A band-filling lower bound for the infinite-U Hubbard model on the CdSO₄ net at n = 7/8

Spin-½ electrons move on an infinite three-dimensional lattice with sites A and B in each cell, and the operators c are projected so that no site is doubly occupied. Each cell's bonds, with the far end's cell offset in brackets, are of two types:
  α: A–B, B–A(0,0,1)
  β: A–A(1,0,0), B–B(0,1,0)
Each site has four bonds.

  H = −Σ_bonds t T_ij,

with T_ij = Σ_σ (c†_iσ c_jσ + h.c.) and n_i = n_i↑ + n_i↓. Here t = 1. There are n = 7/8 electrons per site, or 7/4 per cell, and e is the ground-state energy per site. How well does Pauli's principle for the projected operators bound e?

Bounds are rounded outwards (lower ones down, upper ones up), and a tiny safety margin can shift even round values. Gaps and percentages come from the printed numbers.

All sites are equivalent, so a ground state averaged over lattice symmetries and spin rotations has ⟨n_iσ⟩ = 7/16. The projected operators obey {c_iσ, c†_jσ} = δ_ij (1 − n_i,−σ), so a level ε of the hopping matrix holds at most 9/16 of an electron of each spin. For any μ,
  e ≥ 0.875μ + 2 avg f(ε), with f = min(0, τ) and τ = (9/16)(ε − μ),
where avg is the mean over the levels.

At wave vector k the levels solve ε² + (2 cos k₁ + 2 cos k₂)ε − 2 − 2 cos k₃ + 2 cos(k₁ + k₂) + 2 cos(k₁ − k₂) = 0. Let w sum the products of t over the walks of j steps from A to each site. By j:
    1: 1 on A(−1,0,0), B(0,0,−1), B, A(1,0,0). Σw² = 4.
    2: 4 on A; 1 on A(−2,0,0), B(−1,0,−1), B(−1,0,0), B(0,−1,−1), B(0,−1,0), A(0,0,−1), A(0,0,1), B(0,1,−1), B(0,1,0), B(1,0,−1), B(1,0,0), A(2,0,0). Σw² = 28.
    3: 7 on 4 sites; 2 on 6 sites; 1 on 24 sites. Σw² = 244.
    4: 28 on A; 12 on A(0,0,−1), A(0,0,1); 11 on 8 sites; 10 on A(−2,0,0), A(2,0,0); 4 on 4 sites; 3 on 4 sites; 2 on 18 sites; 1 on 32 sites. Σw² = 2444.
    5: 62 on B(0,0,−1), B; 60 on A(−1,0,0), A(1,0,0); 30 on A(0,−1,0), A(0,1,0); 28 on 4 sites; 18 on 8 sites; 17 on 6 sites; 15 on 8 sites; 13 on A(−3,0,0), A(3,0,0); 6 on 4 sites; 4 on 16 sites; 3 on 20 sites; 2 on 14 sites; 1 on 40 sites. Σw² = 26964.
    6: 244 on A; 135 on A(0,0,−1), A(0,0,1); 124 on 8 sites; 103 on A(−2,0,0), A(2,0,0); 72 on 4 sites; 50 on 4 sites; 42 on 8 sites; 39 on 8 sites; 38 on A(0,−2,0), A(0,2,0); 25 on 16 sites; 24 on A(0,0,−2), A(0,0,2); 22 on 4 sites; 19 on 8 sites; 16 on A(−4,0,0), A(4,0,0); 8 on 4 sites; 6 on 32 sites; 5 on 4 sites; 4 on 20 sites; 3 on 20 sites; 2 on 10 sites; 1 on 48 sites. Σw² = 318700.
The moment M_j = avg ε^j is (−1)^j w at the start, and M_2j = Σw². So M_2 = 4, M_4 = 28, M_6 = 244 and M_8 = 2444, and odd ones vanish.

A site's |t| add up to 4, so x = ε/4 lies in [−1, 1], and any polynomial p(x) ≤ f there gives a bound. It suffices that p ≤ 0 and p ≤ τ, which exact root isolation confirms. The mean of x^j is M_j/4^j, shown rounded where it is long.
  μ = 1.3: τ = 0.5625ε − 0.73125, p = −0.943x² + 1.738x − 0.801, and 1.1375 + 2(−0.801 − 0.943 × 0.25) gives e ≥ −0.9360.
  μ = 2: τ = 0.5625ε − 1.125, p = −0.713x⁴ − 0.751x³ − 0.107x² + 2.298x − 1.128, and 1.75 + 2(−1.128 − 0.107 × 0.25 − 0.713 × 0.10938) gives e ≥ −0.7155.
  μ = 1.9: τ = 0.5625ε − 1.06875, p = 1.055x⁶ + 0.43x⁵ − 1.723x⁴ − 1.116x³ + 0.084x² + 2.341x − 1.08, and 1.6625 + 2(−1.08 + 0.084 × 0.25 − 1.723 × 0.10938 + 1.055 × 61/1024) gives e ≥ −0.7068.
For the last, with each entry rounded from its exact value:
ε | τ | f | p
−4 | −3.319 | −3.319 | −3.319
−3 | −2.756 | −2.756 | −2.777
−2 | −2.194 | −2.194 | −2.195
−1 | −1.631 | −1.631 | −1.649
0 | −1.069 | −1.069 | −1.080
1 | −0.506 | −0.506 | −0.513
2 | 0.056 | 0 | −0.106
3 | 0.619 | 0 | −0.003
4 | 1.181 | 0 | −0.009

Upper bounds come from trial states. Uncorrelated sites, filled at random, have energy 0. A Fermi sea with one fixed spin direction on each site (a net spin of 0.44 per site) gives e ≤ −0.3697. Separate rods holding 3/4 of the bonds, in matrix-product states of bond dimension 50, give e ≤ −0.3163. A gap is the distance from a lower bound to −0.3697, relative to the energy 0.3697 gained over the uncorrelated sites.

Higher degrees use longer walks:
highest degree allowed | μ | lower bound | gap | seconds
2 | 1.3 | −0.9360 | 153% | 0.1
4 | 2 | −0.7155 | 94% | 0.1
6 | 1.9 | −0.7068 | 91% | 0.1
8 | 2.1 | −0.6889 | 86% | 0.2
12 | 1.96 | −0.6765 | 83% | 0.2
16 | 1.99 | −0.6693 | 81% | 0.3
24 | 1.98 | −0.6650 | 80% | 0.6

Without the projection, the degree-24 bound on the free band is −1.7351, a gap of 369%. The table's last row closes 78% of that.

Anderson's bound instead spreads one cell of H − μN over equivalent terms of an operator h on the sites A000 B000 A001 A100 B100 A101, numbered from 1, and takes its lowest level over all particle numbers. Sites are named by position, so B100 is site B of cell (1,0,0). The best weights, at μ = 4, round to
  h = −2(T_12 + T_23 + T_45 + T_56)/4 − 2(T_14 + T_36)/2 − 6(n_1 + n_3 + n_4 + n_6)/4 − 2(n_2 + n_5)/2.
With 0, 1, 2, … electrons the lowest levels are about 0.00, −2.78, −5.32, −6.78, −7.68, −8.000, −8.000. The proved minimum gives e ≥ [−8.0001 + 4 × 1.75]/2 ≥ −0.5001.
Below, n varies, and new upper bounds are from mean-field states.
n | no projection | degree 24 | cluster | upper bound
1/8 | −0.4101 | −0.4070 | −0.5001 | −0.3697
1/4 | −0.7464 | −0.7300 | −0.9202 | −0.6391
1/2 | −1.2883 | −1.1646 | −1.3661 | −0.8763
3/4 | −1.6466 | −1.0563 | −0.9202 | −0.6391
7/8 | −1.7351 | −0.6650 | −0.5001 | −0.3697
The cluster beats the degree-24 bound at n = 3/4 and 7/8.

Result: −0.5001 ≤ e ≤ −0.3697, a gap of 35%. The lower bound comes from the cluster, as worked above.